Order of two Bloch levels at Y in a rectangular lattice with plane group p2mg

A particle in the infinite continuum has H = −∇² + V, with

V = 0.1 C₁ + 0.2 C₂ + 0.1 C₃
C₁ = cos y
C₂ = sin x sin y
C₃ = cos 2y

The coordinates are the phases bᵢ·r of the cell's reciprocal basis, so ∇² = ∂x² + 0.75∂y², with energies in units of ħ²b₁²/2m. Reciprocal vectors G = (h, j) have integer entries, and |G|² = h² + 0.75j².

At Bloch vector k = (0, 1/2), sector A is even under (x, y) → (−x + π, y) and (x + π, −y). Sector B is even under (−x + π, y), and odd under (x + π, −y). Bound their lowest levels, E_A and E_B, and Δ = E_B − E_A.

Bounds and percentage ranges are rounded outwards (lower limits down, upper ones up). Percentages and bounds on Δ come from the printed numbers.

Term by term V ≥ −(0.1×1 + 0.2×1 + 0.1×1) = −0.4, and subdividing the cell proves V ≥ v = −0.309.

Sector A has symmetrized waves of kinetic energy 0.1875, 1.1875, 1.6875, …, of which seven are needed.

function | kinetic energy t | mean square
f₁ = cos(y/2) | 0.1875 | 1/2
f₂ = sin x sin(y/2) | 1.1875 | 1/4
f₃ = cos(3y/2) | 1.6875 | 1/2
f₄ = sin x sin(3y/2) | 2.6875 | 1/4
f₅ = cos(5y/2) | 4.6875 | 1/2
f₆ = sin x sin(5y/2) | 5.6875 | 1/4
f₇ = cos(7y/2) | 9.1875 | 1/2

C₁f₁ = (1/2) f₁ + (1/2) f₃
C₂f₁ = (1/2) f₂ + (1/2) f₄
C₃f₁ = (1/2) f₃ + (1/2) f₅
Vf₁ = 0.05 f₁ + 0.1 f₂ + 0.1 f₃ + 0.1 f₄ + 0.05 f₅
C₁f₃ = (1/2) f₁ + (1/2) f₅
C₂f₃ = −(1/2) f₂ + (1/2) f₆
C₃f₃ = (1/2) f₁ + (1/2) f₇
Vf₃ = 0.1 f₁ − 0.1 f₂ + 0.05 f₅ + 0.1 f₆ + 0.05 f₇

So f₁ has energy θ = 0.1875 + 0.05 = 0.2375, and squared couplings (after normalization) w₂ = 0.1²/2 = 0.005, w₃ = 0.1² = 0.01, w₄ = 0.1²/2 = 0.005 and w₅ = 0.05² = 0.0025. Orthogonal to f₁ and f₃, H ≥ t + v ≥ 1.1875 − 0.309 = 0.8785. So E = 0.2191 is a lower bound if the Schur complement of H − E on f₁ and f₃ is nonnegative. Each other function lowers that by at most the product of its couplings over t + v − E, which leaves 1/2 × [[a, b], [b, c]], with
a = 0.0184 − 0.005/0.6594 − 0.005/2.1594 − 0.0025/4.1594 ≥ 0.0079
c = 1.4684 − 0.005/0.6594 − 0.0025/4.1594 − 0.005/5.1594 − 0.0025/8.6594 ≥ 1.45895
|b| = |0.1 + 0.005/0.6594 − 0.0025/4.1594| ≤ 0.10699
As a > 0 and ac ≥ b², E_A ≥ 0.2191. From above, f₁ + u f₃ has energy (0.2375 + 0.2 u + 1.6875 u²)/(1 + u²), and u = −0.069 gives E_A ≤ 0.2307.

Sector B starts at t = 0.1875, 1.1875, 1.6875, …, of which eight are needed.

function | t | mean square
g₁ = sin(y/2) | 0.1875 | 1/2
g₂ = sin x cos(y/2) | 1.1875 | 1/4
g₃ = sin(3y/2) | 1.6875 | 1/2
g₄ = sin x cos(3y/2) | 2.6875 | 1/4
g₅ = cos 2x sin(y/2) | 4.1875 | 1/4
g₆ = sin(5y/2) | 4.6875 | 1/2
g₇ = cos 2x sin(3y/2) | 5.6875 | 1/4
g₈ = sin x cos(5y/2) | 5.6875 | 1/4

C₁g₁ = −(1/2) g₁ + (1/2) g₃
C₂g₁ = (1/2) g₂ − (1/2) g₄
C₃g₁ = −(1/2) g₃ + (1/2) g₆
Vg₁ = −0.05 g₁ + 0.1 g₂ − 0.1 g₄ + 0.05 g₆
C₁g₂ = (1/2) g₂ + (1/2) g₄
C₂g₂ = (1/4) g₁ + (1/4) g₃ − (1/4) g₅ − (1/4) g₇
C₃g₂ = (1/2) g₄ + (1/2) g₈
Vg₂ = 0.05 g₁ + 0.05 g₂ + 0.05 g₃ + 0.1 g₄ − 0.05 g₅ − 0.05 g₇ + 0.05 g₈

Here θ = 0.1875 − 0.05 = 0.1375, and w₂ = 0.1²/2 = 0.005, w₄ = 0.1²/2 = 0.005 and w₆ = 0.05² = 0.0025. Keeping g₁ and g₂, with E = 0.1297 below 1.6875 − 0.309:
a = 0.0078 − 0.005/2.2488 − 0.0025/4.2488 ≥ 0.00498
c = 0.5539 − 0.0025/1.2488 − 0.005/2.2488 − 0.00125/3.7488 − 0.0025/5.2488 ≥ 0.54886
|b| = |0.05 + 0.005/2.2488| ≤ 0.05223
As a > 0 and ac ≥ b², E_B ≥ 0.1297. From above, g₁ + u g₂ has energy (0.1375 + 0.1 u + 0.61875 u²)/(1 + 0.5 u²), and u = −0.091 gives E_B ≤ 0.1330.

So far −0.101 ≤ Δ ≤ −0.0861, which already puts B lower. Now let P project on a sector's n functions of least kinetic energy, listed above or not. Ritz's upper bound ignores the rest. Schur's lower bound keeps the couplings to them, but lowers V to −0.309 among them. Aronszajn's lowers W = V + 0.309 ≥ 0 to WP(PWP)⁻¹PW, and also bounds the second level, which Temple's inequality needs.

sector | n | Ritz (upper) | Schur | Aronszajn | Temple | (upper − best lower)/splitting | time
A | 1 | 0.238 | 0.218 | 0.219 | 0.203 | 21% | 3 ms
A | 3 | 0.2244 | 0.2215 | 0.2215 | 0.2164 | 3.2% | 2 ms
A | 8 | 0.2218374 | 0.2218345 | 0.2218345 | 0.2218099 | 0.0032% | 3 ms
A | 18 | 0.22183462 | 0.22183461 | 0.22183461 | 0.22183461 | 1.1×10⁻⁵% | 3 ms
B | 1 | 0.1375 | 0.1280 | 0.1283 | 0.1211 | 10% | 2 ms
B | 3 | 0.1330 | 0.1297 | 0.1298 | 0.1251 | 3.5% | 2 ms
B | 8 | 0.13002947 | 0.13002853 | 0.13002854 | 0.13002155 | 0.0010% | 2 ms

Hence −0.09180608 ≤ Δ ≤ −0.09180514, and B is lower. Among all the levels at this k (uncertified), E_A is band 2 and E_B is band 1.

First-order perturbation theory gives Δ = −0.1. Second order gives 0.2375 − 0.005/1 − 0.01/1.5 − 0.005/2.5 − 0.0025/4.5 ≈ 0.2232778 for A, which is provably too high, by about 1.6% of |Δ|. For B it gives 0.1375 − 0.005/1 − 0.005/2.5 − 0.0025/4.5 ≈ 0.1299444, which is provably too low, by 0.091% to 0.093% of |Δ|.

Against E_B ≈ 0.130029, at n = 3 the Ritz value, 0.132961, is 0.002932 too high and the Schur bound, 0.129718, is 0.000311 too low. The omitted part of the state has mean kinetic energy 2.9 and mean potential −0.05 (uncertified), where the bound assumes −0.309. Giving every omitted function the least of their kinetic energies, 2.6875, makes the Schur bound 0.129186, which multiplies its error by 2.7. Using the floor −0.4 instead makes the Schur bound 0.129593, which multiplies its error by 1.4.